The best shape of cluster for the site-dependent Hubbard model on the Lieb lattice at n = 5/6

Spin-½ electrons move on an infinite two-dimensional lattice with sites A, B and C in each cell. Each cell's bonds, with the far end's cell offset in brackets, are A–B, A–C, B–A(1,0), C–A(0,1). Coordination numbers are 4 for A, and 2 for B and C.

  H = −Σ_bonds t T_ij + Σ_sites U d_i,

with T_ij = Σ_σ (c†_iσ c_jσ + h.c.), n_i = n_i↑ + n_i↓ and d_i = n_i↑ n_i↓. Here t = 1; U = 2 on A; U = 0 on B and C. There are n = 5/6 electrons per site, or 5/2 per cell, and e is the ground-state energy per site.

Which of these clusters of five sites gives the highest lower bound on e? Sites are named by position, so B10 is site B of cell (1,0).
  (a) A00 B00 C00 A01 A10
  (b) A00 B00 C00 A01 B01
  (c) A01 B01 C10 A11 C11
  (d) B01 C10 A11 B11 C11

Bounds are rounded outwards (lower ones down, upper ones up). Gaps come from the printed numbers.

Averaging a ground state over the lattice's symmetries keeps its energy and gives equivalent terms equal means. The equivalent sites are B ~ C. So if a cluster operator h has the same total coefficient, for each type of term, as one cell of H − μ Σ n_i, then 3e − 2.5μ = ⟨h⟩, which is at least the lowest level λ of h over all sectors of particle number and Sᶻ. Each bound has its own best μ, and a cluster's means refer to a mixture of the lowest states of h with the right density. A cell has four bonds, so with the sites numbered as listed, equal weights are:
cluster | bonds | shape | weight of a bond | of a site (A, B)
(a) | 12 13 25 34 | path | 1 | 1/3, 1
(b) | 12 13 34 45 | path | 1 | 1/2, 2/3
(c) | 12 24 34 45 | tree | 1 | 1/2, 2/3
(d) | 13 23 34 35 | star | 1 | 1, 1/2

Upper bounds come from trial states. Uncorrelated sites, filled at random so as to minimize just the on-site terms, have energy 0. A Hartree–Fock state with no appreciable local spins and about equal densities on equivalent sites gives e ≤ −1.1492. Separate strips holding 15/16 of the bonds, in matrix-product states of bond dimension 50, give e ≤ −0.9950. A gap is the distance from a lower bound to −1.1492, relative to the energy 1.1492 gained over the uncorrelated sites.

Each bound is at its best μ. N lists the particle numbers in one optimal mixture, with uncertified probabilities.
cluster | equal weights | optimized weights | gap | N | seconds
(a) | −1.7224 | −1.6468 | 43% | 4 | 0.1
(b) | −1.6892 | −1.6367 | 42% | 4 (0.85), 5 (0.15) | 0.1
(c) | −1.6140 | −1.4107 | 23% | 2 (0.018), 3 (0.382), 4 (0.077), 5 (0.472), 6 (0.043), 7 (0.006), others (0.002) | 0.2
(d) | −1.2091 | −1.2091 | 5.2% | 2 (0.16), 3 (0.15), 4 (0.29), 5 (0.20), 6 (0.15), 7 (0.04), 8 (0.01) | <0.1

Cluster (d) is best either way. Reweighting helps (c) most, by 0.2033.

The weights of (a), at μ = −0.4, round to
  h = −3.01(T_12 + T_13)/2 − 0.99(T_25 + T_34)/2 + 1.68 d_1 + 0.32(d_4 + d_5)/2 + 0.51 n_1 − 0.11(n_4 + n_5)/2 + 0.8(n_2 + n_3)/2.
With 0, 1, 2, … electrons the lowest levels are about 0.00, −1.75, −3.24, −3.61, −3.940, −3.87, −3.73, −2.97, −2.20, 0.77, 4.40. The proved minimum gives e ≥ [−3.9403 − 0.4 × 2.5]/3 ≥ −1.6468.

The weights of (c), at μ = 0, round to
  h = −1.33 T_24 − 2.67(T_34 + T_45)/2 + 2 d_4.
The levels are about 0.00, −2.31, −4.232, −4.232, −4.232, −4.232, −4.232, −4.232, −4.232, −1.52, 2.00. The proved minimum gives e ≥ −4.2321/3 = −1.4107.

For (d) the weights, at μ = 0, round to
  h = −4(T_13 + T_23 + T_34 + T_35)/4 + 2 d_3.
The levels are about 0.00, −2.00, −3.627, −3.627, −3.627, −3.627, −3.627, −3.627, −3.627, −1.24, 2.00. The proved minimum gives e ≥ −3.6273/3 = −1.2091.

The gap 0.0599 of (d) splits among the terms of H by the difference of their uncertified means:
term | coefficient per site | mean in the bound | in the best trial state | part of the gap
T_ij | −4/3 | 0.975 | 0.937 | 0.051
d_i on A | 2/3 | 0.136 | 0.150 | 0.009

Two shapes can share H, each adding its own λ. Pairing (d) with (a), (b) or (c) gains nothing at this precision.

Result: −1.2091 ≤ e ≤ −1.1492, a gap of 5.2%. The lower bound comes from cluster (d), as worked above.

With U set to zero, the optimized bounds become (a) −1.7432, (b) −1.7532, (c) −1.5397 and (d) −1.3334, so the lead is unchanged.